Casimir inequalities for the spin-1 Heisenberg J₁–J₂–J₃ chain

Each site n ∈ ℤ has a spin Sₙ of length 1 (ħ = 1), and

H = Σₙ [2 (Sₙ·Sₙ₊₁ + Sₙ·Sₙ₊₃) + 3 Sₙ·Sₙ₊₂].

Bound the ground-state energy per site, e, in exact rationals by adding angular momenta.

Bounds and percentage ranges are rounded outwards (lower ends down, upper ends up), but a fraction's decimal after ≈ is rounded to the nearest. The gap and percentages come from the printed bounds.

Averaged over n, let x = ⟨Sₙ·Sₙ₊₁⟩, y = ⟨Sₙ·Sₙ₊₂⟩ and z = ⟨Sₙ·Sₙ₊₃⟩, so that e = 2x + 3y + 2z. A block here is two groups of spins, with one coupling inside each and one between them. The pairs in a group of total length A add up to [A(A + 1) − Σs(s + 1)]/2, and groups of lengths A ≥ B have a scalar product in [−B(A + 1), AB]. A block's lowest level is a linear inequality on the means, and a linear program combines these.

Single bonds give x ≥ −2, y ≥ −2 and z ≥ −2, so e ≥ −4 − 6 − 4 = −14.

Blocks of three spins:
- (S₁ + S₂ + S₄)² ≥ 0 puts its three pairs' sum at or above (0 − 3×2)/2, so x + y + z ≥ −3 (the last optimum had −6).
- With S₂ + S₄ of length 0, 1 or 2, S₁·(S₂ + S₄) + 2 S₂·S₄ is at least 0 − 4 = −4, −2 − 2 = −4 or −3 + 2 = −1, so x + 2y + z ≥ −4 (was −8).
Then e = (x + y + z) + (x + 2y + z) ≥ −3 − 4 = −7. An optimal point is x = −1, y = −1, z = −1.

Blocks of up to four spins:
- With S₁ + S₄ and S₂ + S₃ of lengths (0, 0), (0, 1), (0, 2), (1, 0), (1, 1), (1, 2), (2, 0), (2, 1) or (2, 2), 2 (S₁ + S₄)·(S₂ + S₃) + 3 S₁·S₄ + S₂·S₃ is at least −8, −7, −5, −5, −8, −8, 1, −4 or −8, so 5x + 4y + 3z ≥ −8 (was −12).
- With S₃ + S₄ of length 0, 1 or 2, 2 (S₁ + S₆)·(S₃ + S₄) + 3 S₃·S₄ is at least 0 − 6 = −6, −6 − 3 = −9 or −12 + 3 = −9, so 3x + 4y + 4z ≥ −9 (was −11).
- S₃·(S₁ + S₅) ≥ −1×(2 + 1), so y ≥ −3/2.
Then e = (2/11)(5x + 4y + 3z) + (4/11)(3x + 4y + 4z) + (9/11)y ≥ −16/11 − 36/11 − 27/22 = −131/22 ≈ −5.9545. An optimal point is x = 1/11, y = −3/2, z = −9/11.

Blocks of five spins:
- With S₂ + S₃ + S₄ of length 0, 1, 2 or 3, 2 (S₁ + S₅)·(S₂ + S₃ + S₄) + 3 (S₂·S₃ + S₂·S₄ + S₃·S₄) is at least 0 − 9 = −9, −6 − 6 = −12, −12 + 0 = −12 or −16 + 9 = −7, so 10x + 7y + 4z ≥ −12 (was −283/22).
Then e = (3/7)(3x + 4y + 4z) + (1/14)(10x + 7y + 4z) + (11/14)y ≥ −27/7 − 6/7 − 33/28 = −165/28 ≈ −5.8929. An optimal point is x = 3/14, y = −3/2, z = −51/56. Such blocks of six gain nothing in x, y and z alone.

Bring in the uncoupled p = ⟨Sₙ·Sₙ₊₄⟩ and q = ⟨Sₙ·Sₙ₊₅⟩, which must cancel in the end:
- With S₁ + S₂ + S₃ + S₆ of length 0, 1, 2, 3 or 4, 3 S₄·(S₁ + S₂ + S₃ + S₆) + S₁·S₂ + S₁·S₃ + S₁·S₆ + S₂·S₃ + S₂·S₆ + S₃·S₆ is at least −4, −9, −10, −10 or −9, so 5x + 7y + 4z + p + q ≥ −10.
- Of the 15 choices of length for S₁ + S₂ + S₅ + S₆ and S₃ + S₄, 6 (S₃ + S₄)·(S₁ + S₂ + S₅ + S₆) + 3 (S₁·S₂ + S₁·S₅ + S₁·S₆ + S₂·S₅ + S₂·S₆ + S₅·S₆) + 10 S₃·S₄ is least at (0, 0), (3, 2) and (4, 2), the first giving 0 − 12 − 20 = −32, so 28x + 24y + 15z + 6p + 3q ≥ −32.
- With S₂ + S₅ of length 0, 1 or 2, −S₁·(S₂ + S₅) + S₂·S₅ is at least 0 − 2 = −2, −1 − 1 = −2 or −2 + 1 = −1, so −x + z − p ≥ −2.
- With S₁ + S₂ of length 0, 1 or 2, −2 S₆·(S₁ + S₂) + S₁·S₂ is at least 0 − 2 = −2, −2 − 1 = −3 or −4 + 1 = −3, so x − 2p − 2q ≥ −3.
- S₁·S₆ ≤ 1×1, so q ≤ 1.
Then e = (81/197)(5x + 7y + 4z + p + q) + (1/197)(28x + 24y + 15z + 6p + 3q) + (55/197)(−x + z − p) + (16/197)(x − 2p − 2q) − (52/197)q ≥ −810/197 − 32/197 − 110/197 − 48/197 − 52/197 = −1052/197 ≈ −5.3401. An optimal point is x = 47/197, y = −232/197, z = −225/197, p = 122/197, q = 1.

Bring in the uncoupled r = ⟨Sₙ·Sₙ₊₆⟩, which must cancel in the end:
- With S₁ + S₂ + S₆ + S₇ of length 0, 1, 2, 3 or 4, 4 S₄·(S₁ + S₂ + S₆ + S₇) + S₁·S₂ + S₁·S₆ + S₁·S₇ + S₂·S₆ + S₂·S₇ + S₆·S₇ is at least −4, −11, −13, −14 or −14, so 2x + 8y + 8z + p + 2q + r ≥ −14.
- With S₁ + S₂ + S₃ of length 0, 1, 2 or 3, −2 S₇·(S₁ + S₂ + S₃) + S₁·S₂ + S₁·S₃ + S₂·S₃ is at least 0 − 3 = −3, −2 − 2 = −4, −4 + 0 = −4 or −6 + 3 = −3, so 2x + y − 2p − 2q − 2r ≥ −4.
- With S₁ + S₅ of length 0, 1 or 2, 2 S₃·(S₁ + S₅) + S₁·S₅ is at least 0 − 2 = −2, −4 − 1 = −5 or −6 + 1 = −5, so 4y + p ≥ −5.
Then e = (73/234)(5x + 7y + 4z + p + q) + (11/117)(2x + 8y + 8z + p + 2q + r) + (11/234)(2x + y − 2p − 2q − 2r) + (37/234)(x − 2p − 2q) + (1/234)(4y + p) − (7/78)q ≥ −365/117 − 154/117 − 22/117 − 37/78 − 5/234 − 7/78 = −1219/234 ≈ −5.2094. An optimal point is x = 25/117, y = −164/117, z = −335/468, p = 71/117, q = 1, r = −11/117.

All two-group blocks of up to six among seven consecutive spins, with 6 unknowns, stay at −1219/234. The uncoupled p, q and r were picked with hindsight, by trying subsets of the means in this program's certificate.

From above, take products of blocks in which two groups at full length are coupled to their least total spin. The projection theorem gives the moments, and a bond between blocks has their product. Periods of 1, 2, 3, 4 and 6 sites were searched.
- Single spins, repeated every four sites: point S₁, S₄ up and S₂, S₃ down. Then x = (−2×1 + 2×1)/4 = 0, y = −1 and z = (2×1 − 2×1)/4 = 0, so e ≤ −3.
- Pairs: nothing lower was found.
- Up to four spins, repeated every four sites: couple S₁ + S₆ (spin 2) with S₃ + S₄ (spin 2) to a singlet, so that, for example, ⟨S₁·S₃⟩ = −3/2. Then x = (3×0 + 1)/4 = 1/4, y = (−2×3/2 + 2×0)/4 = −3/4 and z = (−2×3/2 + 2×0)/4 = −3/4, so e ≤ −13/4 = −3.25.

Numerically, weighted clusters of 8 spins certify e ≥ −4.868 (2 s), and a matrix-product state of bond dimension 32 certifies e ≤ −4.538 (1 s). The gap between the rational bounds −1219/234 and −13/4 is 1.96, about 43% of |e| ≈ 4.538. By the numerical bounds, the rational lower bound's own error is 17 to 35% of that gap.

The matrix-product state has x = 0.181, y = −1.257, z = −0.565, p = 0.570, q = 0.600 and r = −0.240 (uncertified). Its excess over −1219/234, which includes its own error, is the sum of each inequality's slack times its multiplier:

inequality | slack | multiplier | product
5x + 7y + 4z + p + q ≥ −10 | 1.016 | 73/234 | 0.317
2x + 8y + 8z + p + 2q + r ≥ −14 | 1.316 | 11/117 | 0.124
2x + y − 2p − 2q − 2r ≥ −4 | 1.245 | 11/234 | 0.059
x − 2p − 2q ≥ −3 | 0.841 | 37/234 | 0.133
4y + p ≥ −5 | 0.542 | 1/234 | 0.002
q ≤ 1 | 0.400 | 7/78 | 0.036

These products, from the rounded means, add up to 0.671.

With coupling J on the x and z bonds, e = Jx + 3y + Jz. Keep to coupled pairs. Other blocks then matter too:
- With S₁ + S₄ of length 0, 1 or 2, (S₁ + S₄)·(S₂ + S₃) + 3 S₁·S₄ is at least 0 − 6 = −6, −3 − 3 = −6 or −6 + 3 = −3, so 2x + 2y + 3z ≥ −6.
- S₄·(S₁ + S₇) ≥ −1×(2 + 1), so z ≥ −3/2.
- S₄·(S₁ + S₃ + S₇) ≥ −1×(3 + 1), so x + 2z ≥ −4.
- S₄·(S₁ + S₃ + S₅ + S₇) ≥ −1×(4 + 1), so x + z ≥ −5/2.

J | optimal x, y, z | e ≥
0 to 84/31 | 3/14, −3/2, −51/56 | −9/2 − (39/56)J
84/31 to 66/19 | −3/25, −18/25, −36/25 | −54/25 − (39/25)J
66/19 to 30/7 | −1/4, −1/2, −3/2 | −3/2 − (7/4)J
30/7 to 12 | −1, 4/7, −3/2 | 12/7 − (5/2)J